Order of two Bloch levels at Γ in a centred rectangular lattice with plane group c2mm

A particle in the infinite continuum has H = −∇² + V, with

V = 2.5 C₁ − 1.5 C₂
C₁ = cos x cos y
C₂ = cos 2x cos 2y

The coordinates are the phases bᵢ·r of the conventional cell's reciprocal basis, so ∇² = ∂x² + 0.75∂y², with energies in units of ħ²b₁²/2m. Reciprocal vectors G = (h, j) have integer entries with h + j even, and |G|² = h² + 0.75j².

At Bloch vector k = (0, 0), sector A is even under (x, y) → (−x, y), and odd under (x, −y). Sector B is even under (x, −y), and odd under (−x, y). Bound their lowest levels, E_A and E_B, and Δ = E_B − E_A.

Bounds are rounded outwards (lower ones down, upper ones up). Percentages, and bounds on Δ for this V, come from the printed numbers.

Term by term, V ≥ v = −(2.5×1 + 1.5×1) = −4.

Sector A has symmetrized waves of kinetic energy 1.75, 3, 7, …, of which seven are needed.

function | kinetic energy t | mean square
f₁ = cos x sin y | 1.75 | 1/4
f₂ = sin 2y | 3 | 1/2
f₃ = cos 2x sin 2y | 7 | 1/4
f₄ = cos x sin 3y | 7.75 | 1/4
f₅ = cos 3x sin y | 9.75 | 1/4
f₆ = cos 3x sin 3y | 15.75 | 1/4
f₇ = cos 2x sin 4y | 16 | 1/4

C₁f₁ = (1/4) f₂ + (1/4) f₃
C₂f₁ = −(1/4) f₁ + (1/4) f₄ − (1/4) f₅ + (1/4) f₆
Vf₁ = 0.375 f₁ + 0.625 f₂ + 0.625 f₃ − 0.375 f₄ + 0.375 f₅ − 0.375 f₆
C₁f₂ = (1/2) f₁ + (1/2) f₄
C₂f₂ = (1/2) f₇
Vf₂ = 1.25 f₁ + 1.25 f₄ − 0.75 f₇

So f₁ has energy θ = 1.75 + 0.375 = 2.125, and squared couplings (after normalization) w₂ = 0.625²×2 = 0.78125, w₃ = 0.625² = 0.390625, w₄ = 0.375² = 0.140625, w₅ = 0.375² = 0.140625 and w₆ = 0.375² = 0.140625. Orthogonal to f₁ and f₂, H ≥ t + v ≥ 7 − 4 = 3. So E = 1.14 is a lower bound if the Schur complement of H − E on f₁ and f₂ is nonnegative. Each other function lowers that by at most the product of its couplings over t + v − E, which leaves 1/4 × [[a, b], [b, c]], with
a = 0.985 − 0.390625/1.86 − 0.140625/2.61 − 0.140625/4.61 − 0.140625/10.61 ≥ 0.677
c = 3.72 − 1.5625/2.61 − 0.5625/10.86 ≥ 3.069
|b| = |1.25 + 0.46875/2.61| ≤ 1.43
As a > 0 and ac ≥ b², E_A ≥ 1.14. From above, f₁ + u f₂ has energy (2.125 + 2.5 u + 6 u²)/(1 + 2 u²), and u = −0.44 gives E_A ≤ 1.58.

Sector B starts at t = 1.75, 4, 7, …, of which seven are needed.

function | t | mean square
g₁ = sin x cos y | 1.75 | 1/4
g₂ = sin 2x | 4 | 1/2
g₃ = sin 2x cos 2y | 7 | 1/4
g₄ = sin x cos 3y | 7.75 | 1/4
g₅ = sin 3x cos y | 9.75 | 1/4
g₆ = sin 3x cos 3y | 15.75 | 1/4
g₇ = sin 4x cos 2y | 19 | 1/4

C₁g₁ = (1/4) g₂ + (1/4) g₃
C₂g₁ = −(1/4) g₁ − (1/4) g₄ + (1/4) g₅ + (1/4) g₆
Vg₁ = 0.375 g₁ + 0.625 g₂ + 0.625 g₃ + 0.375 g₄ − 0.375 g₅ − 0.375 g₆
C₁g₂ = (1/2) g₁ + (1/2) g₅
C₂g₂ = (1/2) g₇
Vg₂ = 1.25 g₁ + 1.25 g₅ − 0.75 g₇

Here θ = 1.75 + 0.375 = 2.125, and w₂ = 0.625²×2 = 0.78125, w₃ = 0.625² = 0.390625, w₄ = 0.375² = 0.140625, w₅ = 0.375² = 0.140625 and w₆ = 0.375² = 0.140625. Keeping g₁ and g₂, with E = 1.39 below 7 − 4:
a = 0.735 − 0.390625/1.61 − 0.140625/2.36 − 0.140625/4.36 − 0.140625/10.36 ≥ 0.386
c = 5.22 − 1.5625/4.36 − 0.5625/13.61 ≥ 4.82
|b| = |1.25 + 0.46875/4.36| ≤ 1.358
As a > 0 and ac ≥ b², E_B ≥ 1.39. From above, g₁ + u g₂ has energy (2.125 + 2.5 u + 8 u²)/(1 + 2 u²), and u = −0.28 gives E_B ≤ 1.78.

So far −0.19 ≤ Δ ≤ 0.64, which leaves the order open. Now let P project on a sector's n functions of least kinetic energy, listed above or not. Ritz's upper bound ignores the rest. Schur's lower bound keeps the couplings to them, but lowers V to −4 among them. Aronszajn's lowers W = V + 4 ≥ 0 to WP(PWP)⁻¹PW, and also bounds the second level, which Temple's inequality needs.

sector | n | Ritz (upper) | Schur | Aronszajn | Temple | (upper − best lower)/splitting | time
A | 1 | 2.13 | −1.25 | −1.07 | no bound | 1383% | 4 ms
A | 3 | 1.53 | 1.19 | 1.24 | 0.95 | 125% | 4 ms
A | 7 | 1.395 | 1.379 | 1.380 | 1.316 | 6.5% | 3 ms
A | 16 | 1.3831500 | 1.3831419 | 1.3831420 | 1.3830024 | 0.0035% | 4 ms
A | 36 | 1.38314256 | 1.38314255 | 1.38314255 | 1.38314254 | 4.3×10⁻⁶% | 6 ms
B | 1 | 2.13 | −0.35 | −0.17 | no bound | 994% | 3 ms
B | 3 | 1.72 | 1.52 | 1.53 | 1.29 | 82% | 3 ms
B | 8 | 1.6193 | 1.6131 | 1.6133 | 1.5871 | 2.6% | 3 ms
B | 18 | 1.6144545 | 1.6144487 | 1.6144488 | 1.6143696 | 0.0025% | 4 ms
B | 40 | 1.61444924 | 1.61444923 | 1.61444923 | 1.61444923 | 4.3×10⁻⁶% | 6 ms

Hence 0.23130667 ≤ Δ ≤ 0.23130669, and A is lower. Among all the levels at this k (uncertified), E_A is band 4 and E_B is band 5.

First-order perturbation theory gives Δ = 0, missing the splitting. Second order gives 2.125 − 0.78125/1.25 − 0.390625/5.25 − 0.140625/6 − 0.140625/8 − 0.140625/14 ≈ 1.3745 for A, which is provably too low, by about 3.7% of |Δ|. For B it gives 2.125 − 0.78125/2.25 − 0.390625/5.25 − 0.140625/6 − 0.140625/8 − 0.140625/14 ≈ 1.6523, which is provably too high, by about 16% of |Δ|.

By Hellmann–Feynman, ⟨C⟩ is a level's slope in that term's amplitude. The means in the converged states are uncertified, and the last column is proved.

term | mean in f₁ | in state A | in g₁ | in state B | Δ without the term
C₁ | 0 | −0.42 | 0 | −0.33 | [−0.000001, 0.000001]
C₂ | −1/4 | −0.08 | −1/4 | −0.13 | [0.161, 0.162]